Ground-state bootstrap of two coupled Kerr oscillators with two-photon driving

Bosonic modes a and b have, with no cut-off on the number of quanta,
  H = a†²a² − 3a†a + 0.5(a†² + a²) + 2b†²b² + 2b†b + 3(b†² + b²) + (a†b†a + a†ab) + 0.5(a†b + b†a).
Bound its lowest eigenvalue E₀ on both sides.

Bounds, including derived ones, are rounded outwards (lower ones down, upper ones up). Widths and growth factors come from the printed numbers.

Means are taken in a ground state, averaged over complex conjugation, so they are real. The equations of motion are
  [a, H] = 2a†a² + b†a + ab + a† − 3a + 0.5b
  [b, H] = 4b†b² + a†a + 0.5a + 6b† + 2b
Stationarity, ⟨[O, H]⟩ = 0, gives
  O = a: 2⟨a†a²⟩ + ⟨ab⟩ + ⟨b†a⟩ − 2⟨a⟩ + 0.5⟨b⟩ = 0
  O = b: 4⟨b†b²⟩ + ⟨a†a⟩ + 0.5⟨a⟩ + 8⟨b⟩ = 0
  O = a²: 4⟨a†a³⟩ + 2⟨a²b⟩ + 2⟨b†a²⟩ − 4⟨a²⟩ + 2⟨a†a⟩ + ⟨ab⟩ + 1 = 0
  O = a†b: −2⟨a†b†a²⟩ + 4⟨b†²ab⟩ + ⟨a†a²⟩ − ⟨b†ab⟩ − ⟨b†²a⟩ + 0.5⟨a†a⟩ + 5⟨ab⟩ + 5⟨b†a⟩ − 0.5⟨b†b⟩ = 0
  O = ab: 2⟨a†a²b⟩ + 4⟨b†ab²⟩ + ⟨a†a²⟩ + ⟨ab²⟩ + ⟨b†ab⟩ + 0.5⟨a²⟩ − ⟨ab⟩ + 7⟨b†a⟩ + 0.5⟨b²⟩ + ⟨a⟩ = 0
No operator lowers the ground energy, so ⟨O†[H, O]⟩ ≥ 0:
  O = a: −2⟨a†²a²⟩ − 2⟨a†ab⟩ − ⟨a²⟩ + 3⟨a†a⟩ − 0.5⟨b†a⟩ ≥ 0
  O = a†: 2⟨a†²a²⟩ + 2⟨a†ab⟩ + ⟨a²⟩ + ⟨a†a⟩ + 0.5⟨b†a⟩ + 2⟨b⟩ − 3 ≥ 0
  O = b: −4⟨b†²b²⟩ − ⟨a†ab⟩ − 0.5⟨b†a⟩ − 6⟨b²⟩ − 2⟨b†b⟩ ≥ 0
  O = b†: 4⟨b†²b²⟩ + ⟨a†ab⟩ + 0.5⟨b†a⟩ + 6⟨b²⟩ + 10⟨b†b⟩ + 2 ≥ 0
  O = a†a: −2⟨a²⟩ − 0.5⟨b†a⟩ ≥ 0
  O = a†b: 2⟨a†²b†a²b⟩ − 4⟨a†b†²ab²⟩ − ⟨a†²a²b⟩ + 2⟨a†b†ab²⟩ − 0.5⟨a†b†a²⟩ + ⟨b†a²b⟩ − 6⟨a†ab²⟩ − ⟨a†b†ab⟩ + 0.5⟨b†²ab⟩ − 4⟨b†²b²⟩ − 2⟨a†ab⟩ + 2⟨b†b²⟩ − 0.5⟨b†a⟩ − 6⟨b²⟩ − 5⟨b†b⟩ ≥ 0

By themselves, squares O†O with O above degree 2 add nothing, since their leading terms can't cancel. They count in the rows that impose both ⟨O†O⟩ ≥ 0 and ⟨O†[H, O]⟩ ≥ 0. The table has the least and greatest ⟨H⟩ that the constraints allow, for all O up to a degree, from exactly checked semidefinite duals. The width between them is relative to 1.11, the best upper bound's gain over the best coherent state, whose energy is about −7.916.

constraints | free moments | lower | upper | width | seconds
squares only | 37 | −9.422 | none | — | 0.05
both, degree 2 | 52 | −9.380 | −3.338 | 5.4 | 0.2
both, degree 3 | 121 | −9.116 | −7.827 | 1.2 | 2
both, degree 4 | 229 | −9.0355 | −8.930 | 0.095 | 26

A trial state with 30 oscillator states a mode gives E₀ ≤ −9.0303. With constraints left out at degree 3, each bound's distance from the opposite end of the best interval, [−9.0355, −9.0303], grows by the factor in brackets:

restriction | lower | upper
O above degree 2 only annihilates | −9.292 (×3.1) | −3.881 (×4.3)
O above degree 2 has at most one creation operator | −9.168 (×1.6) | −4.086 (×4.1)
no O above degree 2 mixes modes | −9.173 (×1.7) | −7.167 (×1.5)
⟨O†[H, O]⟩ ≥ 0 only to degree 2, stationarity kept | −9.135 (×1.2) | −4.211 (×4.0)
⟨O†O⟩ only to degree 2 | −9.322 (×3.4) | −6.748 (×1.9)

With ⟨H⟩ at most the trial state's energy, the constraints bound other means, beside uncertified values.

mean of | certified at degree 3 | an optimum with squares only
a†a | [2.57, 2.82] | 2.76
b†b | [0.98, 1.10] | 1.07
a†²a² | [4.9, 6.2] | 5.61
a† + a | [−0.05, 0.29] | 0.13
a†² + a² | [−4.22, −3.62] | −4.10
a†b + b†a | [−3.08, −2.49] | −2.57
a†b† + ab | [2.41, 2.99] | 2.47
a†b†ab | [2.57, 2.99] | 2.86

The best coherent state, rounded to a = −1.5i and b = −0.2 + 1.1i, gives E₀ ≤ −7.882. The ratio ⟨a†²a²⟩/⟨a†a⟩² is in [0.61, 0.94], so the number distribution is narrower than Poisson's.